Seven quantum particles joined as a network of 11 bonds: bounds from springs

Seven distinguishable particles of mass 1 move in the one-dimensional continuum at zero total momentum. They are bonded along 12, 13, 15, 16, 23, 25, 26, 34, 36, 45, 47, and H = Σpᵢ²/2mᵢ + Σ_bonds v(r), with ħ = 1. Bound the ground-state energy E for v = √r and v = r.

Bounds are rounded outwards (lower ones down, upper ones up), and the constants in their formulas in the safe direction. Percentages come from the printed numbers.

If the kinetic energy is at least Σap², with each p conjugate to its bond, then E is at least the sum of the lowest levels e(a) of ap² + v. The naive split divides each particle's 1/2m equally among its bonds. Any springs kr²/2 on the bonds give a split that wastes nothing: if their ground state has ⟨r²⟩ = (1/2)D on a bond, then a = kD²/2 and p = Σₗ⟨rₗ·r⟩pₗ/⟨r²⟩ (optimized Hall–Post). In the tables D, a and e are rounded down in turn, and sums count each bond of a row. For k = 1 the normal modes' z = ω² solve (z − 5)(z⁵ − 17z⁴ + 108z³ − 314z² + 401z − 161) = 0, and are 0.711, 2.51, 3.40, 4.57, 5, 5.81, so Σω = ΣD ≈ 11.06.
bonds | naive a | D | a
12 | 1/8 + 1/8 = 1/4 | 0.894427 | 0.399999
13, 23 | 1/8 + 1/8 = 1/4 | 0.913358 | 0.417111
15, 25 | 1/8 + 1/6 = 7/24 | 0.989291 | 0.489348
16, 26 | 1/8 + 1/6 = 7/24 | 0.960913 | 0.461676
34 | 1/8 + 1/6 = 7/24 | 1.060168 | 0.561978
36 | 1/8 + 1/6 = 7/24 | 0.964535 | 0.465163
45 | 1/6 + 1/6 = 1/3 | 1.085661 | 0.589329
47 | 1/6 + 1/2 = 2/3 | 1.323345 | 0.875620

For v = √r, scaling gives e(a) ≥ 1.05961 a^(1/5). The best springs obey k ∝ 1/D^(3/4), solved by iteration (0.06 s) and rounded.
bond | naive e | e at k = 1 | tuned k | D | a | e
12 | 0.803 | 0.88218 | 1 | 0.91003 | 0.41407 | 0.88830
13 (×2) | 0.803 | 0.88960 | 0.98 | 0.93417 | 0.42761 | 0.89403
15 (×2) | 0.828 | 0.91847 | 0.91 | 1.03490 | 0.48731 | 0.91771
16 (×2) | 0.828 | 0.90784 | 0.94 | 0.98739 | 0.45822 | 0.90648
34 | 0.828 | 0.94425 | 0.84 | 1.14991 | 0.55536 | 0.94202
36 | 0.828 | 0.90921 | 0.94 | 0.99371 | 0.46410 | 0.90880
45 | 0.850 | 0.95327 | 0.82 | 1.18756 | 0.57822 | 0.94965
47 | 0.977 | 1.03183 | 0.65 | 1.62704 | 0.86035 | 1.02820
Summing over bonds gives E ≥ 9.204 (naive), 10.15256 (k = 1) and 10.15341 (tuned k). Parabolas α + 0.847 kr²/2 that touch v lie above it, so envelope theory gives Σα + (1/2)Σω ≤ 7.187 + 5.207 × √0.847, and E ≤ 11.980. A Gaussian with variances sD has ⟨H⟩ ≤ 1.3016/s + 9.1765 s^(1/4), so E ≤ 10.242 at s = 0.635. Write it as exp(−ρ²/4s). Any function of this hyperradius ρ sees at most −0.86774∇² + 6.0540 √ρ in 6 dimensions, the operator that reproduces those terms, so E ≤ 10.216.
Thus 10.15341 ≤ E ≤ 10.216. Relative to the best upper bound, the three splits fall short by 9.9%, 0.62% and 0.61%, and the envelope misses by 17%. Tuning the springs closes 1% of the gap left at k = 1.

For v = r, scaling gives e(a) ≥ 1.01879 a^(1/3). The best springs obey k ∝ 1/√D, solved by iteration (0.06 s) and rounded.
bond | naive e | e at k = 1 | tuned k | D | a | e
12 | 0.6417 | 0.75065 | 1 | 0.904431 | 0.408997 | 0.75623
13 (×2) | 0.6417 | 0.76120 | 0.99 | 0.925906 | 0.424364 | 0.76559
15 (×2) | 0.6756 | 0.80283 | 0.94 | 1.018170 | 0.487234 | 0.80167
16 (×2) | 0.6756 | 0.78740 | 0.96 | 0.978129 | 0.459233 | 0.78601
34 | 0.6756 | 0.84073 | 0.9 | 1.113072 | 0.557518 | 0.83850
36 | 0.6756 | 0.78938 | 0.96 | 0.983139 | 0.463949 | 0.78869
45 | 0.7063 | 0.85415 | 0.89 | 1.145213 | 0.583623 | 0.85139
47 | 0.8899 | 0.97466 | 0.78 | 1.491099 | 0.867116 | 0.97150
Summing over bonds gives E ≥ 7.5749 (naive), 8.91243 (k = 1) and 8.91285 (tuned k). Parabolas α + 1.7 kr²/2 that touch v lie above it, so envelope theory gives Σα + (1/2)Σω ≤ 3.4676 + 5.3289 × √1.7, and E ≤ 10.4157. A Gaussian with variances sD has ⟨H⟩ ≤ 1.3323/s + 8.9439 √s, so E ≤ 8.9603 at s = 0.446. Functions of its hyperradius see at most −0.88820∇² + 3.8060 ρ in 6 dimensions, so E ≤ 8.9454.
Thus 8.91285 ≤ E ≤ 8.9454. Relative to the best upper bound, the three splits fall short by 15%, 0.37% and 0.36%, and the envelope misses by 16%. Tuning the springs closes 1% of the gap left at k = 1.